Casimir inequalities for the spin-½ Heisenberg period-three chain

Each cell n ∈ ℤ has spins aₙ, bₙ and cₙ of length ½ (ħ = 1), and

H = Σₙ [4 aₙ·bₙ + 8 bₙ·cₙ + cₙ·aₙ₊₁].

Bound the ground-state energy per cell, e, in exact rationals by adding angular momenta.

Bounds and percentage ranges are rounded outwards (lower ends down, upper ends up). The gap and percentages come from the printed bounds.

Averaged over n, let x = ⟨aₙ·bₙ⟩, y = ⟨bₙ·cₙ⟩ and z = ⟨cₙ·aₙ₊₁⟩, so that e = 4x + 8y + z. A block here is two groups of spins, with one coupling inside each and one between them. The pairs in a group of total length A add up to [A(A + 1) − Σs(s + 1)]/2, and groups of lengths A ≥ B have a scalar product in [−B(A + 1), AB]. A block's lowest level is a linear inequality on the means, and a linear program combines these.

Single bonds give x ≥ −3/4, y ≥ −3/4 and z ≥ −3/4, so e ≥ −3 − 6 − 3/4 = −39/4 = −9.75.

Blocks of three spins:
- b₁·(a₁ + c₁) ≥ −½×(1 + 1), so x + y ≥ −1 (the last optimum had −3/2).
- c₁·(b₁ + a₂) ≥ −½×(1 + 1), so y + z ≥ −1 (was −3/2).
Then e = 4(x + y) + 3y + (y + z) ≥ −4 − 9/4 − 1 = −29/4 = −7.25. An optimal point is x = −1/4, y = −3/4, z = −1/4. Such blocks of four, five or six gain nothing in x, y and z alone.

All two-group blocks of up to six among seven consecutive spins (ordered a₁, b₁, c₁, a₂, …), with 18 unknowns, stay at −29/4.

From above, take products of blocks in which two groups at full length are coupled to their least total spin. The projection theorem gives the moments, and a bond between blocks has their product. Periods of 1, 2 and 3 cells were searched.
- Single spins, repeated every two cells: point a₁, c₁, b₂ up and b₁, a₂, c₂ down. Then x = −1/4, y = −1/4 and z = −1/4, so e ≤ −13/4 = −3.25.
- Pairs, repeated every cell: couple b₁ with c₁ to a singlet, so that ⟨b₁·c₁⟩ = −3/4; point a₁ up. Then x = 0, y = −3/4 and z = 0, so e ≤ −6.
- Up to five spins, repeated every two cells: couple a₁ + c₁ (spin 1) with b₁ + a₂ (spin 1) to a singlet, so that, for example, ⟨a₁·b₁⟩ = −1/2; couple b₂ with c₂ to a singlet, so that ⟨b₂·c₂⟩ = −3/4. Then x = (−1/2 + 0)/2 = −1/4, y = (−1/2 − 3/4)/2 = −5/8 and z = (−1/2 + 0)/2 = −1/4, so e ≤ −25/4 = −6.25.

Numerically, weighted clusters of 13 spins certify e ≥ −6.643 (0.7 s for the best cluster tried), and a matrix-product state of bond dimension 32 certifies e ≤ −6.625 (4 s). The gap between the rational bounds −29/4 and −25/4 is 1.00, about 15% of |e| ≈ 6.625. By the numerical bounds, the rational lower bound's own error is 60 to 63% of that gap.

The matrix-product state has x = −0.2797, y = −0.6648 and z = −0.1885 (uncertified). Its excess over −29/4 is the sum of each inequality's slack times its multiplier:

inequality | slack | multiplier | product
x + y ≥ −1 | 0.0555 | 4 | 0.2220
y ≥ −3/4 | 0.0852 | 3 | 0.2556
y + z ≥ −1 | 0.1467 | 1 | 0.1467

These products, from the rounded means, add up to 0.6243.

With coupling J on the z bonds, e = 4x + 8y + Jz. Other blocks then matter too:
- a₂·(c₁ + b₂) ≥ −½×(1 + 1), so x + z ≥ −1.

J | optimal x, y, z | e ≥
0 to 4 | −1/4, −3/4, −1/4 | −7 − (1/4)J
4 to 12 | −1/2, −1/2, −1/2 | −6 − (1/2)J
12 to 32 | −1/4, −1/4, −3/4 | −3 − (3/4)J